Weighted cluster bounds for the t–J model on the trellis lattice at n = 2/3

Spin-½ electrons move on an infinite two-dimensional lattice with sites A and B in each cell, and the operators c are projected so that no site is doubly occupied. Each cell's bonds, with the far end's cell offset in brackets, are of three types:
  α (legs): A–A(1,0), B–B(1,0), with t = −1, J = 1.5
  β (rungs): A–B, with t = −1, J = 1.5
  γ (between ladders): B–A(0,1), B–A(1,1), with t = −0.5, J = 0.38
Each site has five bonds.

  H = Σ_bonds [−t T_ij + J(S_i·S_j − (1/4) n_i n_j)],

with T_ij = Σ_σ (c†_iσ c_jσ + h.c.), n_i = n_i↑ + n_i↓ and S_i the spin at i. There are n = 2/3 electrons per site, or 4/3 per cell, and e is the ground-state energy per site. How well do clusters of 2 to 10 sites bound e from below?

Bounds are rounded outwards (lower ones down, upper ones up), and a tiny safety margin can shift even round values. Unless stated otherwise, gaps and percentages come from the printed numbers.

Single bonds. Sharing each site's terms equally among its bonds writes H − μ Σ n_i, with μ = −2.5, as a sum of two-site operators h.
  α, 2 per cell: h = T_12 + 1.5 S_1·S_2 − 0.375 n_1 n_2 + 0.5(n_1 + n_2). With N = 0 to 2 electrons the lowest levels are 0, −0.5 and −0.5.
  β, 1 per cell: the same h as α.
  γ, 2 per cell: h = 0.5 T_12 + 0.38 S_1·S_2 − 0.095 n_1 n_2 + 0.5(n_1 + n_2). The levels are 0, 0 and 0.62.
A cell has ⟨Σ n_i⟩ = 4/3, so e ≥ [2 × (−0.5) − 0.5 + 2 × (0) − 2.5 × 4/3]/2 ≥ −2.4167.

Upper bounds come from trial states. Uncorrelated sites, filled at random, have energy −263/900. A Fermi sea with one fixed spin direction on each site in a tripled cell (hardly any net spin, densities that differ by up to 0.26 on equivalent sites) gives e ≤ −0.8899. Separate strips holding 4/5 of the bonds, in matrix-product states of bond dimension 120, give e ≤ −1.2458. A gap is the distance from a lower bound to −1.2458, relative to the energy −263/900 + 1.2458 ≈ 0.9536 gained over the uncorrelated sites.

Anderson's clusters. Averaging a ground state over the lattice's symmetries keeps its energy and gives equivalent terms equal means. All sites are equivalent. So if a cluster operator h has the same total coefficient, for each type of term, as one cell of H − μ Σ n_i, then 2e − (4/3)μ = ⟨h⟩, which is at least the lowest level λ of h over all sectors of particle number and Sᶻ. Each bound has its own best μ, and a cluster's means refer to a mixture of the lowest states of h with the right density. Several clusters (I, II, …) may share h, and then their λ add. In equal sharing, each of them counts once for every symmetric copy that it has per cell. The table gives the lower bound on e when each total is shared equally, and when the shares are optimized. Sites are named by position, so B10 is site B of cell (1,0).
row | sites | shape | bonds | largest sector | equal weights | optimized | gap | seconds
(a) | A00 B00 A10; B00 A01 A11 | path; triangle | 1α 1β; 1α 2γ | 6 | −2.0321 | −1.8976 | 68% | <0.1
(b) | A00 B00 B10 A11 | triangle, one dangling site | 1α 1β 2γ | 12 | −1.8909 | −1.8259 | 61% | <0.1
(c) | A00 B00 A10 B10 A11 | triangle, 4-ring | 2α 2β 2γ | 30 | −1.7212 | −1.6338 | 41% | 0.1
(d) | A00 B00 A01 B10 A11 | two triangles, one dangling site | 2α 1β 3γ | 30 | −1.8331 | −1.8172 | 60% | 0.1
(e) | A00 B00 A01 A10 B10 A11 | two triangles, 4-ring | 3α 2β 3γ | 90 | −1.6799 | −1.6039 | 38% | 0.2
(f) | B00 A01 B10 A11 B11 A21 | three triangles, one dangling site | 3α 1β 4γ | 90 | −1.7720 | −1.5525 | 32% | 0.2
(g) | A01 B01 B10 A11 B11 A21 B21 | triangle, two 4-rings | 4α 3β 2γ | 210 | −1.6055 | −1.4848 | 25% | 0.7
(h) | B00 A01 A10 B10 A11 B20 A21 | four triangles, one dangling site | 4α 1β 5γ | 210 | −1.7121 | −1.5445 | 31% | 0.5
(i) | A00 B00 A10 B10 A11 A20 B20 A21 | three triangles, two 4-rings | 5α 3β 4γ | 560 | −1.5097 | −1.4406 | 20% | 0.6
(j) | B00 A01 A10 B10 A11 B11 B20 A21 | four triangles, two dangling sites | 4α 2β 5γ | 560 | −1.6054 | −1.5282 | 30% | 0.5
(k) | A00 B00 A01 A10 B10 A11 A20 B20 A21 | four triangles, two 4-rings | 6α 3β 5γ | 1680 | −1.5301 | −1.4319 | 20% | 4
(l) | B00 A01 B10 A11 B11 B20 A21 B21 A31 | five triangles, 4-ring | 6α 2β 6γ | 1680 | −1.6008 | −1.4319 | 20% | 2
(m) | A01 B01 B10 A11 B11 B20 A21 B21 A31 B31 | three triangles, three 4-rings | 7α 4β 4γ | 4200 | −1.4889 | −1.4107 | 17% | 20
(n) | B00 A01 A10 B10 A11 B11 B20 A21 B21 A31 | five triangles, 4-ring, one dangling site | 6α 3β 6γ | 4200 | −1.5383 | −1.4205 | 18% | 7
With equal weights (f), (h), (k), (l) and (n) each lose to some smaller cluster. Optimized, (g) with 7 sites beats every equal-weight row. At equal size, optimized (g) beats (h) despite having fewer bonds.

Number the sites as listed, from 1. Row (a) has bonds α 13, β 12 in I and α 23, γ 12 13 in II. Its optimized weights, at μ = −0.2, round to
  h on I = T_12 + 1.55 S_1·S_3 + 1.5 S_1·S_2 + 0.23 n_1 n_3 − 0.375 n_1 n_2 + 0.67 n_1 − 0.26 n_2 + 0.17 n_3.
  h on II = 2 T_23 + (T_12 + T_13)/2 + 1.45 S_2·S_3 + 0.76(S_1·S_2 + S_1·S_3)/2 − 0.98 n_2 n_3 − 0.19(n_1 n_2 + n_1 n_3)/2 + 0.06 n_1 − 0.24(n_2 + n_3)/2.
With 0, 1, 2, … electrons the lowest levels are about 0.00, −0.90, −1.091, −1.090 on I; 0.00, −2.12, −2.440, −2.438 on II. The proved minima give e ≥ [−1.0913 − 2.4401 − 0.2 × 4/3]/2 ≥ −1.8991. A separate certificate, not shown, has less rounded coefficients, and its own minima over all particle numbers give −1.8976.

Row (c) has bonds α 13 24, β 12 34, γ 25 45. Its optimized weights, at μ = −0.71, round to
  h = 0.11 T_13 + 1.89 T_24 + (T_12 + T_34)/2 + (T_25 + T_45)/2 + 0.97 S_1·S_3 + 2.03 S_2·S_4 + 1.5(S_1·S_2 + S_3·S_4)/2 + 0.76(S_2·S_5 + S_4·S_5)/2 + 0.72 n_1 n_3 − 1.47 n_2 n_4 − 0.375(n_1 n_2 + n_3 n_4)/2 − 0.19(n_2 n_5 + n_4 n_5)/2 − 0.79(n_1 + n_3)/2 + 2.22(n_2 + n_4)/2 − 0.01 n_5.
The levels are about 0.00, −1.16, −2.07, −2.321, −2.320, −2.321. The proved minimum gives e ≥ [−2.3214 − 0.71 × 4/3]/2 ≥ −1.6341. A separate certificate with less rounded coefficients gives −1.6338.

Row (f) has bonds α 13 24 46, β 45, γ 12 14 34 36. Its optimized weights, at μ = −0.37, round to
  h = 2(T_24 + T_46)/2 + T_45 + 0.04(T_12 + T_36)/2 + 0.96(T_14 + T_34)/2 + 0.01 S_1·S_3 + 2.99(S_2·S_4 + S_4·S_6)/2 + 1.5 S_4·S_5 + 0.05(S_1·S_2 + S_3·S_6)/2 + 0.71(S_1·S_4 + S_3·S_4)/2 − 0.75(n_2 n_4 + n_4 n_6)/2 − 0.375 n_4 n_5 − 0.14(n_1 n_2 + n_3 n_6)/2 − 0.05(n_1 n_4 + n_3 n_4)/2 + 0.03(n_1 + n_3)/2 + 0.1(n_2 + n_6)/2 + 0.64 n_4 − 0.03 n_5.
The levels are about 0.00, −1.55, −2.615, −2.613, −2.613, −2.612, −2.54. The proved minimum gives e ≥ [−2.6151 − 0.37 × 4/3]/2 ≥ −1.5543. A separate certificate with less rounded coefficients gives −1.5525.

Row (j) has bonds α 14 25 47 58, β 34 56, γ 12 15 45 48 78. In its certificate, at μ = −0.4, h is the sum over rows of the coefficient times the average of the operators.
operators | equal share | mean at equal shares (uncertified) | optimized coefficient, rounded
T_ij on α bonds, total 2:
  T_14, T_58 | 1/2 | −0.40 | 1.02
  T_25, T_47 | 1/2 | −0.41 | 0.98
T_ij on γ bonds, total 1:
  T_12, T_78 | 2/5 | −0.51 | 0.04
  T_15, T_48 | 2/5 | −0.10 | 0.52
  T_45 | 1/5 | −0.04 | 0.44
S_i·S_j on α bonds, total 3:
  S_1·S_4, S_5·S_8 | 1/2 | −0.24 | 1.52
  S_2·S_5, S_4·S_7 | 1/2 | −0.20 | 1.48
n_i n_j on α bonds, total −0.75:
  n_1 n_4, n_5 n_8 | 1/2 | 0.49 | −0.31
  n_2 n_5, n_4 n_7 | 1/2 | 0.47 | −0.44
S_i·S_j on γ bonds, total 0.76:
  S_1·S_2, S_7·S_8 | 2/5 | 0.005 | 0.03
  S_1·S_5, S_4·S_8 | 2/5 | −0.01 | 0.44
  S_4·S_5 | 1/5 | 0.0007 | 0.29
n_i n_j on γ bonds, total −0.19:
  n_1 n_2, n_7 n_8 | 2/5 | 0.35 | −0.1
  n_1 n_5, n_4 n_8 | 2/5 | 0.50 | −0.13
  n_4 n_5 | 1/5 | 0.59 | 0.04
n_i, total 0.8:
  n_1, n_8 | 1/4 | 0.66 | 0.02
  n_2, n_7 | 1/4 | 0.65 | 0.13
  n_3, n_6 | 1/4 | 0.58 | −0.05
  n_4, n_5 | 1/4 | 0.77 | 0.7
The terms that leave no choice add (T_34 + T_56)/2 + 1.5(S_3·S_4 + S_5·S_6)/2 − 0.375(n_3 n_4 + n_5 n_6)/2.
The levels are about 0.00, −0.79, −1.51, −2.01, −2.519, −2.523, −2.525, −2.509, −2.42. The proved minimum gives e ≥ [−2.5250 − 0.4 × 4/3]/2 ≥ −1.5292. A separate certificate with less rounded coefficients gives −1.5282. Equal weights let ⟨T_45⟩ exceed ⟨T_12⟩ by 0.47, and the optimum brings both to about −0.18.

Reweighting (j) gains 0.0772, or 21% of its gap at equal weights. By the unrounded bounds of separate runs, reweighting only T_ij gives 54% of that gain, only n_i gives 38%, only n_i n_j gives 25% and only S_i·S_j gives 2%. Reweighting all but T_ij gives 58%, all but n_i gives 76%, all but n_i n_j gives over 99% and all but S_i·S_j gives 83%.

The gap 0.2824 of (j) splits among the terms of H by the difference of their uncertified means:
term | coefficient per site | mean in the bound | in the best trial state | part of the gap
T_ij on α bonds | 1 | −0.5051 | −0.3879 | 0.1172
T_ij on β bonds | 0.5 | −0.5207 | −0.3547 | 0.0830
T_ij on γ bonds | 0.5 | −0.1756 | −0.0645 | 0.0556
S_i·S_j on α bonds | 1.5 | −0.1743 | −0.1186 | 0.0836
n_i n_j on α bonds | −0.375 | 0.3859 | 0.4025 | −0.0062
S_i·S_j on β bonds | 0.75 | −0.2043 | −0.2542 | −0.0374
n_i n_j on β bonds | −0.1875 | 0.3869 | 0.4561 | −0.0130
S_i·S_j on γ bonds | 0.38 | −0.0057 | −0.0046 | 0.0004
n_i n_j on γ bonds | −0.095 | 0.4297 | 0.4391 | −0.0009
These approximate parts add up to 0.2823.

Result: −1.4107 ≤ e ≤ −1.2458, a gap of 17%. The lower bound comes from row (m), by a separate certificate that is not shown. The best mean-field energy found, −0.8899, is too high by 0.3559 to 0.5208.